Local energies of the spin-½ Heisenberg bond-alternating chain with a field along z

Each cell n ∈ ℤ has spins aₙ and bₙ of length ½ (ħ = 1), and

H = Σₙ [−aₙ·bₙ + bₙ·aₙ₊₁ − 0.25 (aᶻₙ + bᶻₙ)].

Bound the ground-state energy per cell, e, by Barta's inequality with Jastrow functions.

Bounds are rounded outwards (lower ones down, upper ones and ⟨H⟩ up). Gaps come from the printed bounds.

Turning a₁, b₁, a₃, b₃, … by π about z leaves no positive off-diagonal element. The ground state is then nonnegative, so for any ψ > 0, e is an average of the local energy Hψ/ψ per cell over configurations, and at least its minimum. A pattern lists the sites in the order a₁, b₁, a₂, … and repeats.

For ψ = 1 the local energy is −0.25 on ↑↑, −1 on ↑↓, 0.25 on ↓↓, −0.625 on ↑↑↑↓ and −0.75 on ↑↑↑↑↓↓, and a search of all patterns finds nothing lower than −1.

For ψ = Πₙ u^(2 aᶻₙbᶻₙ) v^(2 bᶻₙaᶻₙ₊₁), lowering aᶻₙ and raising bᶻₙ multiplies ψ by v^(−2bᶻₙ₋₁ + 2aᶻₙ₊₁); lowering bᶻₙ and raising aᶻₙ₊₁, by u^(−2aᶻₙ + 2bᶻₙ₊₁) (with the values before the move).

pattern | local energy | at u = 7/6, v = 8/13
↑↑ | −0.25 | −0.2500
↑↓ | −0.5(v² + u²) | −0.869905
↓↓ | 0.25 | 0.2500
↑↑↑↓ | −0.625 | −0.6250
↑↑↓↓ | −0.5 − 0.5u⁻² | −0.8673
↑↓↓↑ | 0.5 − 0.5v⁻² | −0.8203
↑↑↓↑↓↓ | −2/3 − (1/6)(u⁻² + v²) | −0.8522

Each piece of the local energy depends on at most four consecutive spins, so a configuration is a path through overlapping words, and the lowest is a cycle. The table shows a few, including the lowest from a search of them all, the pattern ↑↓, so e ≥ −0.8700.

A matrix-product state of bond dimension 32 gives e ≤ −0.8245. Each row below optimizes one factor for every product of z components of its type, but for the conserved total, whose factor affects only ⟨H⟩ and is tuned for that. Distances count places in the order above. The factors printed above were simplified, so a row of the same type can do better. A gap is the distance to −0.8245 as a fraction of |e| ≈ 0.8245.

products | factors | e ≥ | gap | some lowest patterns | ⟨H⟩ in ψ | time without ⟨H⟩
one site | 1 | −1 | 21% | ↑↓, ↓↑ | −0.531 | 0.01 s
pairs, distance ≤ 1 | 3 | −0.867 | 5.2% | ↑↓, ↓↑, ↑↑↓↓ | −0.691 | 0.01 s
pairs, distance ≤ 2 | 5 | −0.867 | 5.2% | ↑↓, ↓↑, ↑↑↓↓ | −0.642 | 0.01 s
pairs, distance ≤ 3 | 7 | −0.844 | 2.4% | ↑↓, ↓↑, ↑↑↓↓ | −0.724 | 0.03 s
pairs, distance ≤ 4 | 9 | −0.840 | 1.9% | ↑↑↓↓, ↑↓↓↑, ↑↑↓↑↓↓ | −0.752 | 0.06 s
pairs, distance ≤ 5 | 11 | −0.839 | 1.8% | ↑↑↓↓, ↑↓↓↑, ↑↑↑↓↓↓↓↑ | −0.752 | 0.2 s
pairs, distance ≤ 6 | 13 | −0.839 | 1.8% | ↑↑↓↓, ↑↓↓↑, ↑↑↑↓↓↓↓↑ | not computed | 0.6 s
degree ≤ 4, distance ≤ 2 | 7 | −0.867 | 5.2% | ↑↓, ↓↑, ↑↑↓↓ | −0.642 | 0.04 s
degree ≤ 4, distance ≤ 3 | 15 | −0.8337 | 1.1% | ↑↑↓↓, ↑↑↑↓↓↓, ↑↑↓↓↓↑ | −0.716 | 0.2 s

So local energies and that state give −0.8337 ≤ e ≤ −0.8245. The lower bound comes from the optimized factors of the row “degree ≤ 4, distance ≤ 3”, by a separate certificate that is not printed. For comparison, locally translation-invariant density matrices on eight spins give e ≥ −0.8262 (0.4 s), a gap of 0.0017, which is 5.4 times narrower than the 0.0092 of local energies. Altogether, with those density matrices, −0.8262 ≤ e ≤ −0.8245.